Two electrons in LiH₂³⁺, with neighbouring nuclei 0.6 bohr apart

Nuclei of charges 3, 1 and 1 are fixed with the last two 0.6 bohr from the first, at 120°. In atomic units and in the continuum, an electron has h = −∇²/2 − Σ Zₖ/rₖ. Bound the lowest level E of H = h₁ + h₂ + 1/r₁₂.

Final and intermediate bounds are rounded outwards (lower ones down, upper ones up). Gaps come from the printed bounds.

1. The united atom. Sharing the kinetic energy and the repulsion as 3/5, 1/5, 1/5 makes H an average of ions of charge 5. Their bare ground state has ⟨r₁₂⟩ = 7/16, so Bazley's projection gives E ≥ −25 + min(16/7, 75/8) = −159/7 ≥ −22.72.

2. The two lowest levels e₁ and e₂ of h. With K = (κ² − ∇²)/2, each 1/rₖ is K/κ on e^(−κrₖ) and at most K/(2κ) on its K-orthogonal complement (Coulomb Sturmians). In K's inner product their normalized overlap is S = (1 + κd)e^(−κd) at distance d. So h's nth level is at least −κ²/2 if Σ Zₖ + λₙ ≤ 2κ, where λₙ is the nth largest eigenvalue of SₖₗZₗ.
At κ = 4.14, S is at most 0.2906 (d = 0.6) and 0.0718 (d = 0.6√3), and λ₁ is at most the largest row sum with the weights 1, 0.4, 0.4:
nucleus 1: 3 + 0.8·0.2906 ≤ 3.233
nuclei 2 and 3: 1 + (3·0.2906 + 0.4·0.0718)/0.4 ≤ 3.252
As 5 + 3.252 ≤ 2·4.14, e₁ ≥ −4.14²/2 ≥ −8.57.
At κ = 3.09, S, rounded up by less than 0.001, is 0.447 and 0.170, and by interlacing λ₂ is at most the largest absolute row sum after removing nucleus 1:
nuclei 2 and 3: 1 + 0.170 = 1.17
As 5 + 1.17 ≤ 2·3.09, e₂ ≥ −4.78. Without repulsion, E ≥ −2·8.57 = −17.14.

3. Projecting on the unknown orbital. With Δ = e₂ − e₁, the dipole sum rule limits each coordinate's variance in h's ground state to 1/(2Δ), so ⟨r₁₂⟩ ≤ √(3/Δ) for two electrons in it. Bazley's bound 2e₁ + min(√(Δ/3), Δ) rises with both levels, so their lower bounds may stand in.
E ≥ −2·8.57 + min(√(3.79/3), 3.79) ≥ −16.02.

4. A trial state. Put both electrons in e^(−s) at nucleus 1, with s = 3r. Its kinetic energy is (1/2)·3², its self-repulsion is (5/8)·3, and its potential is 3·v(s), with v = 1/s − (1/s + 1)e^(−2s).
Charge 3 at the centre: v = 1.
Charge 2 at distance 0.6: s = 1.8 and v ≥ 0.51305.
So E ≤ 3² − 6·(3 + 2·0.51305) + (5/8)·3 ≤ −13.28.

Result: −16.02 ≤ E ≤ −13.28. Relative to the trial state's total binding, 13.28, the gaps are 71.1% (united atom), 29.1% (no repulsion) and 20.6% (sum rule). A Gaussian basis gives e₁ ≈ −7.71 and e₂ ≈ −3.31 (uncertified), with which step 3 would give −14.21.

Second case. Nuclei of charges 3, 1 and 1 are fixed with the last two 0.8 bohr from the first, at 120°.

1. The united atom. As in the last case.

2. The two lowest levels e₁ and e₂ of h.
At κ = 4.06, S is at most 0.1651 (d = 0.8) and 0.0239 (d = 0.8√3), and λ₁ is at most the largest row sum with the weights 1, 0.24, 0.24:
nucleus 1: 3 + 0.48·0.1651 ≤ 3.080
nuclei 2 and 3: 1 + (3·0.1651 + 0.24·0.0239)/0.24 ≤ 3.088
As 5 + 3.088 ≤ 2·4.06, e₁ ≥ −4.06²/2 ≥ −8.25.
At κ = 3.04, S, rounded up by less than 0.001, is 0.302 and 0.078, and by interlacing λ₂ is at most the largest absolute row sum after removing nucleus 1:
nuclei 2 and 3: 1 + 0.078 = 1.078
As 5 + 1.078 ≤ 2·3.04, e₂ ≥ −4.63. Without repulsion, E ≥ −2·8.25 = −16.5.

3. Projecting on the unknown orbital.
E ≥ −2·8.25 + min(√(3.62/3), 3.62) ≥ −15.41.

4. A trial state. Put both electrons in e^(−s) at nucleus 1, with s = 2.8r. Its kinetic energy is (1/2)·2.8², its self-repulsion is (5/8)·2.8, and its potential is 2.8·v(s), with v = 1/s − (1/s + 1)e^(−2s).
Charge 3 at the centre: v = 1.
Charge 2 at distance 0.8: s = 2.24 and v ≥ 0.43003.
So E ≤ 2.8² − 5.6·(3 + 2·0.43003) + (5/8)·2.8 ≤ −12.02.

Result: −15.41 ≤ E ≤ −12.02. Relative to the trial state's total binding, 12.02, the gaps are 89.0% (united atom), 37.3% (no repulsion) and 28.2% (sum rule). A Gaussian basis gives e₁ ≈ −7.00 and e₂ ≈ −3.20 (uncertified), with which step 3 would give −12.87.

Third case. Nuclei of charges 3, 1 and 1 are fixed with the last two 2 bohr from the first, at 120°.

1. The united atom. As in the last case.

2. The two lowest levels e₁ and e₂ of h.
At κ = 4.01, S is at most 0.0030 (d = 2) and 0.0001 (d = 2√3), and λ₁ is at most the largest row sum with the weights 1, 0.01, 0.01:
nucleus 1: 3 + 0.02·0.0030 ≤ 3.001
nuclei 2 and 3: 1 + (3·0.0030 + 0.01·0.0001)/0.01 ≤ 1.901
As 5 + 3.001 ≤ 2·4.01, e₁ ≥ −4.01²/2 ≥ −8.05.
At κ = 3.01, S, rounded up by less than 0.001, is 0.018 and 0.001, and by interlacing λ₂ is at most the largest absolute row sum after removing nucleus 1:
nuclei 2 and 3: 1 + 0.001 = 1.001
As 5 + 1.001 ≤ 2·3.01, e₂ ≥ −4.54. Without repulsion, E ≥ −2·8.05 = −16.1.

3. Projecting on the unknown orbital.
E ≥ −2·8.05 + min(√(3.51/3), 3.51) ≥ −15.02.

4. A trial state. Put both electrons in e^(−s) at nucleus 1, with s = 2.7r. Its kinetic energy is (1/2)·2.7², its self-repulsion is (5/8)·2.7, and its potential is 2.7·v(s), with v = 1/s − (1/s + 1)e^(−2s).
Charge 3 at the centre: v = 1.
Charge 2 at distance 2: s = 5.4 and v ≥ 0.18516.
So E ≤ 2.7² − 5.4·(3 + 2·0.18516) + (5/8)·2.7 ≤ −9.22.

Result: −15.02 ≤ E ≤ −9.22. Relative to the trial state's total binding, 9.22, the gaps are 146% (united atom), 74.6% (no repulsion) and 62.9% (sum rule). A Gaussian basis gives e₁ ≈ −5.50 and e₂ ≈ −2.35 (uncertified), with which step 3 would give −9.98.